A sum of squares for six Majorana fermions with seven couplings

The γᵢ are Hermitian, with γᵢγⱼ + γⱼγᵢ = 2δᵢⱼ, and act on 8 states, of both fermion parities. A string is a Hermitian product such as iγ₁γ₂, and squares to 1. Enclose the lowest eigenvalue E₀ of
  (a) H = 2iγ₁γ₃ − γ₁γ₂γ₃γ₄ + γ₁γ₂γ₃γ₅ − 2γ₁γ₂γ₃γ₆ − 2γ₁γ₂γ₄γ₆ + 3γ₁γ₃γ₄γ₆ + γ₁γ₄γ₅γ₆
  (b) H = −iγ₁γ₃ − 2γ₁γ₂γ₃γ₄ − 3γ₁γ₂γ₃γ₅ + 2γ₁γ₂γ₃γ₆ − γ₁γ₂γ₄γ₆ − 2γ₁γ₃γ₄γ₆ − 2γ₁γ₄γ₅γ₆

Bounds are rounded outwards (lower ones down, upper ones up). Unless stated otherwise, percentages come from the rounded numbers as printed.

(a) Giving each term its own lowest eigenvalue, E₀ ≥ −12. The aim is to write the energy as a constant plus squares A†A, whose means cannot be negative. Take
  A₁ = 4γ₁γ₃γ₄γ₆ + γ₄γ₅ − γ₅γ₆ − 3γ₂γ₄γ₅γ₆
    A₁†A₁ = 27 + 8γ₁γ₃γ₅γ₆ + 8γ₁γ₃γ₄γ₅ + 24γ₁γ₂γ₃γ₅
  A₂ = 9γ₁γ₂γ₃γ₅ + γ₃γ₆ + 8iγ₂γ₅ + 3γ₂γ₃γ₄γ₆ − 4γ₃γ₄γ₅γ₆
    A₂†A₂ = 171 − 18γ₁γ₂γ₅γ₆ + 144iγ₁γ₃ + 54γ₁γ₄γ₅γ₆ − 72γ₁γ₂γ₄γ₆
  A₃ = 12γ₁ − 3γ₂γ₃γ₄ − γ₁γ₃γ₅ − γ₁γ₄γ₅ − 6γ₂γ₃γ₆ − 3γ₂γ₄γ₆ + 9γ₃γ₄γ₆ + γ₁γ₅γ₆
    A₃†A₃ = 282 − 72γ₁γ₂γ₃γ₄ − 144γ₁γ₂γ₃γ₆ − 72γ₁γ₂γ₄γ₆ + 216γ₁γ₃γ₄γ₆ + 18γ₁γ₂γ₃γ₅ + 18γ₁γ₂γ₅γ₆ + 18γ₁γ₄γ₅γ₆ − 18γ₁γ₃γ₅γ₆ − 18γ₁γ₃γ₄γ₅
Let W = 2A₁†A₁ + A₂†A₂ + A₃†A₃, and compare it with the energy term by term:
operator | coefficient in W | in 72H
iγ₁γ₃ | 144 | 144
γ₁γ₂γ₃γ₄ | −72 | −72
γ₁γ₂γ₃γ₅ | 2·24 + 18 = 66 | 72
γ₁γ₂γ₃γ₆ | −144 | −144
γ₁γ₂γ₄γ₆ | −72 − 72 = −144 | −144
γ₁γ₃γ₄γ₆ | 216 | 216
γ₁γ₄γ₅γ₆ | 54 + 18 = 72 | 72
γ₁γ₃γ₅γ₆ | 2·8 − 18 = −2 | 0
γ₁γ₃γ₄γ₅ | 2·8 − 18 = −2 | 0
γ₁γ₂γ₅γ₆ | −18 + 18 = 0 | 0
1 | 2·27 + 171 + 282 = 507 | 0
So 72H = W − 507 + 6γ₁γ₂γ₃γ₅ + 2γ₁γ₃γ₅γ₆ + 2γ₁γ₃γ₄γ₅. As ⟨W⟩ ≥ 0 and no string's mean exceeds 1 in size, E₀ ≥ (−507 − 6 − 2 − 2)/72 = −517/72 ≥ −7.1806.

For an upper bound, start from the state with iγ₁γ₃ = iγ₄γ₆ = −1, iγ₂γ₅ = 1. With c = cos θ and s = sin θ, U = exp(iθG/2) has U†PU = cP + i·sPG if P anticommutes with G. Apply U in turn for
  G = iγ₂γ₄, c₁ = 15/17, s₁ = −8/17
  G = γ₂γ₃γ₄γ₆, c₂ = 12/13, s₂ = 5/13
  G = iγ₂γ₆, c₃ = 24/25, s₃ = 7/25
  G = γ₃γ₄γ₅γ₆, c₄ = 40/41, s₄ = 9/41
Only products of the fixed strings have nonzero means in the starting state, so ⟨iγ₁γ₃⟩ = −c₂c₄ = −480/533, ⟨γ₁γ₂γ₃γ₄⟩ = c₁c₂s₃ = 252/1105, ⟨γ₁γ₂γ₃γ₅⟩ = −c₁c₃ = −72/85, ⟨γ₁γ₂γ₃γ₆⟩ = −s₁c₂ = 96/221, ⟨γ₁γ₂γ₄γ₆⟩ = s₂ = 5/13, ⟨γ₁γ₃γ₄γ₆⟩ = −c₁c₂c₃c₄ = −6912/9061, ⟨γ₁γ₄γ₅γ₆⟩ = −c₂s₄ = −108/533. This gives ⟨H⟩ = 2·(−480/533) − 252/1105 − 72/85 − 2·(96/221) − 2·(5/13) + 3·(−6912/9061) − 108/533 ≤ −7.0053.

Hence −7.1806 ≤ E₀ ≤ −7.0053, a gap of 2.5% of the trial energy's depth below the spectrum's mean (at 0). Numerically (uncertified) E₀ ≈ −7.0408, so the lower bound has 80% of the slack. Of the unrounded lower bound's slack in the ground state, in shares rounded to add up, the squares in turn hold 29%, 21%, 14%, and the leftover terms 36%.

(b) Term by term, E₀ ≥ −13. Take
  A₁ = 8γ₁γ₂γ₃γ₅ − 3γ₁γ₃γ₄γ₆ − γ₃γ₆ − 3iγ₂γ₅ − 5γ₂γ₃γ₄γ₆ − 2γ₃γ₄γ₅γ₆
    A₁†A₁ = 112 + 48γ₂γ₄γ₅γ₆ + 16γ₁γ₂γ₅γ₆ − 48iγ₁γ₃ − 80γ₁γ₄γ₅γ₆ − 32γ₁γ₂γ₄γ₆ + 18iγ₁γ₂γ₃γ₄γ₅γ₆
  A₂ = γ₁ + 4γ₄ + 6γ₅ − 4γ₆ + 12γ₁γ₂γ₃ − γ₁γ₂γ₄ − 2γ₁γ₂γ₅ − 4γ₂γ₄γ₆
    A₂†A₂ = 234 − 16γ₁γ₂γ₄γ₆ − 96γ₁γ₂γ₃γ₄ − 4γ₁γ₂γ₄γ₅ − 144γ₁γ₂γ₃γ₅ − 48γ₂γ₄γ₅γ₆ + 96γ₁γ₂γ₃γ₆ − 16γ₁γ₂γ₅γ₆ − 96γ₁γ₃γ₄γ₆ − 16γ₁γ₄γ₅γ₆
Let W = A₁†A₁ + A₂†A₂:
operator | in W | in 48H
iγ₁γ₃ | −48 | −48
γ₁γ₂γ₃γ₄ | −96 | −96
γ₁γ₂γ₃γ₅ | −144 | −144
γ₁γ₂γ₃γ₆ | 96 | 96
γ₁γ₂γ₄γ₆ | −32 − 16 = −48 | −48
γ₁γ₃γ₄γ₆ | −96 | −96
γ₁γ₄γ₅γ₆ | −80 − 16 = −96 | −96
γ₂γ₄γ₅γ₆ | 48 − 48 = 0 | 0
γ₁γ₂γ₅γ₆ | 16 − 16 = 0 | 0
iγ₁γ₂γ₃γ₄γ₅γ₆ | 18 | 0
γ₁γ₂γ₄γ₅ | −4 | 0
1 | 112 + 234 = 346 | 0
So 48H = W − 346 − 18iγ₁γ₂γ₃γ₄γ₅γ₆ + 4γ₁γ₂γ₄γ₅. Thus E₀ ≥ (−346 − 18 − 4)/48 = −23/3 ≥ −7.6667.

For an upper bound, start from the state with iγ₁γ₃ = iγ₂γ₅ = 1, iγ₄γ₆ = −1. Apply U in turn for
  G = iγ₃γ₅, c₁ = 4/5, s₁ = −3/5
  G = iγ₄γ₅, c₂ = 12/13, s₂ = −5/13
  G = iγ₅γ₆, c₃ = 12/13, s₃ = −5/13
  G = iγ₂γ₃, c₄ = 24/25, s₄ = −7/25
Then ⟨iγ₁γ₃⟩ = c₁c₄ = 96/125, ⟨γ₁γ₂γ₃γ₄⟩ = −s₂ = 5/13, ⟨γ₁γ₂γ₃γ₅⟩ = c₂c₃ = 144/169, ⟨γ₁γ₂γ₃γ₆⟩ = c₂s₃ = −60/169, ⟨γ₁γ₂γ₄γ₆⟩ = −c₁c₂c₃s₄ = 4032/21125, ⟨γ₁γ₃γ₄γ₆⟩ = c₁c₂c₃c₄ = 13824/21125, ⟨γ₁γ₄γ₅γ₆⟩ = −s₁ = 3/5. This gives ⟨H⟩ = −96/125 − 2·(5/13) − 3·(144/169) + 2·(−60/169) − 4032/21125 − 2·(13824/21125) − 2·(3/5) ≤ −7.5031.

Hence −7.6667 ≤ E₀ ≤ −7.5031, a gap of 2.2% of the trial energy's depth below the spectrum's mean (at 0). Numerically E₀ ≈ −7.5480, so the lower bound has 73% of the slack. The squares hold 2%, 29%, and the leftover terms 69%.